Is there a gap in a four-state chain with the moves 03 ↔ 13, 10 ↔ 12 and 31 ↔ 32?

Each site of an infinite chain has the states |0⟩, |1⟩, |2⟩, |3⟩, and H = Σhᵢ, where hᵢ acts on 2 consecutive sites as P₁ + P₂ + P₃ + P₄, with orthogonal projectors on
P₁: 2|03⟩ − |13⟩
P₂: 3|10⟩ − 2|12⟩
P₃: |31⟩ − 2|32⟩
P₄: |02⟩
Bound Δ, the infimum of the positive spectrum over all finite defects and domain walls between zero-energy states.

All bounds are rounded outwards (lower ones down, upper ones up). The percentage width comes from the printed bounds.

The moves conserve the count N(3). Up to period 3, the repeating patterns on which no term acts are 0, 1, 2 and 3.

Upper bounds. H maps a finite defect in such patterns only to other shapes and positions of it, and any positive level among these is at least Δ. A search of thousands of defects for low levels gave these examples:
- …000 333… and …000 1 333… form a closed class, which stays in place. On it 5H = [[4,−2], [−2,1]]. Here there is 1 zero mode, and the next level is 1.
- …111 222… and …111 0 222… form a closed class, which stays in place. On it 13H = [[4,−6], [−6,22]]. Here the lowest level is (13 − 3√13)/13 ≤ 0.1680.
- …333 222…, …333 1 222…, …333 10 222… and …333 20 222… form a closed class, which stays in place. On it 65H = [[52,−26,0,0], [−26,33,−30,0], [0,−30,123,−26], [0,0,−26,117]]. Here the lowest level is at most 0.137672, a root of 65x³ − 260x² + 267x − 32.

On 3 sites, h₁+h₂ splits the strings on which it acts into connected classes:
002 (and 6 more with this spectrum): 1
003 013 (and 11 more with this spectrum): [[4,−2], [−2,1]]/5, eigenvalues 0, 1
031 032 131 132: [[5,−2,−2,0], [−2,8,0,−2], [−2,0,2,−2], [0,−2,−2,5]]/5, eigenvalues 0, 1 (×2), 2
102 122: [[22,−6], [−6,4]]/13, characteristic polynomial 13x² − 26x + 4, eigenvalues (13 − 3√13)/13, (13 + 3√13)/13
103 113 123: [[97,−26,−30], [−26,13,0], [−30,0,20]]/65, characteristic polynomial x(65x² − 130x + 29), eigenvalues 0, (65 − 6√65)/65, (65 + 6√65)/65
303 313 323: [[4,−2,0], [−2,2,−2], [0,−2,4]]/5, eigenvalues 0, 4/5, 6/5
310 312 320 322: [[58,−30,−26,0], [−30,33,0,−26], [−26,0,52,0], [0,−26,0,52]]/65, characteristic polynomial x(x − 1)(5x² − 10x + 4), eigenvalues 0, (5 − √5)/5, 1, (5 + √5)/5

A short certificate, checked exactly, is M = {h₁,h₂} + ΣᵢΣ_P aᵢ(P) Pᵢ ≥ 0, where h = ΣP:
projector | a₁, a₂ | 1 − Σa
P₁ | 0.1, 0.846 | 0.054
P₂ | 0.734, 0.212 | 0.054
P₃ | 0.945, 0.001 | 0.054
P₄ | 0.001, 0.945 | 0.054
The anticommutators have total weight 1 at distance 1, as in H², and farther terms commute and have products ≥ 0. So the translates of M add up to at most H² − 0.054H, and Δ ≥ 0.054. On each class of connected states on which a term acts, M is
002 (and 2 more with this spectrum): 189/200
003 013 (and 1 more with this spectrum): [[1692,−846], [−846,423]]/2500, eigenvalues 0, 423/500
010 012 (and 2 more with this spectrum): [[477,−318], [−318,212]]/3250, eigenvalues 0, 53/250
020 (and 3 more with this spectrum): 1/1000
030 130 (and 1 more with this spectrum): [[4,−2], [−2,1]]/50, eigenvalues 0, 1/10
031 032 131 132: [[2001,−3202,−1000,1600], [−3202,6804,1600,−3400], [−1000,1600,501,−802], [1600,−3400,−802,1704]]/5000, eigenvalues 0, 1/1000, 1/10, 2.10
100 120 (and 1 more with this spectrum): [[3303,−2202], [−2202,1468]]/6500, eigenvalues 0, 367/500
102 122: eigenvalues 0.000133, 3.06
103 113 123: eigenvalues 0, 0.0112, 2.68
231 232 (and 1 more with this spectrum): [[1,−2], [−2,4]]/5000, eigenvalues 0, 1/1000
303 313 323: [[3384,−2092,800], [−2092,2191,−2290], [800,−2290,3780]]/5000, eigenvalues 0, 0.553, 1.32
310 312 320 322: [[7965,−3672,−8514,2400], [−3672,4905,2400,−6514], [−8514,2400,9828,0], [2400,−6514,0,9828]]/13000, eigenvalues 0, 0.000175, 189/200, 1.56
311 321: [[189,−378], [−378,756]]/1000, eigenvalues 0, 189/200

Lower bounds. Let εₘ be the least nonzero level of m consecutive terms with open ends. Terms more than 1 apart commute, so their products are ≥ 0, and ‖h‖ ≤ 1. Squaring the block and adding its translates, as Knabe did, then gives Δ ≥ (mεₘ − 1)/(m − 1), which no length below makes positive. More flexibly, a semidefinite program makes Σᵢⱼhᵢhⱼ/(m − |i − j|) − γΣhᵢ/m + Y⊗1 − 1⊗Y ≥ 0 on the block, where Y acts on the excited states of m − 1 terms, within each class of strings that they connect. Over all translates Y cancels and only distant products are missing, so H² ≥ γH and Δ ≥ γ.
m | largest matrix | εₘ ≥ | in the class of | unknowns in Y | γ | seconds
2 | 4 | 0.1679 | 102 | 4 | 0.0553 | 0.04
3 | 8 | 0.1376 | 3102 | 40 | 0.137671 | 0.2
4 | 12 | 0.1376 | 03102 | – | not run | 0.08
5 | 24 | 0.1376 | 003102 | – | not run | 0.3

What mattered at m = 3. Each version of that inequality is limited by a worst block state (uncertified), whose products at distance 0, 1, … add up to about the best γ, in units of its energy. With Y = 0 it has 6, 52, 42% of its energy on successive terms, whereas Y forces equal shares.
version | % of its energy in the leading parts of h | products by distance | γ
Y = 0 | P₂: 52, P₄: 42, P₃: 6 | 1.000, −1.306, 0.054 | none
no products beyond distance 1 | P₂: 50, P₄: 39, P₃: 11 | 1.0000, −0.9446 | 0.0553
full | P₂: 53, P₄: 41, P₃: 6 | 1.000, −0.904, 0.042 | 0.137671

So 0.137671 ≤ Δ ≤ 0.137672, a width of under 0.001% of the upper bound.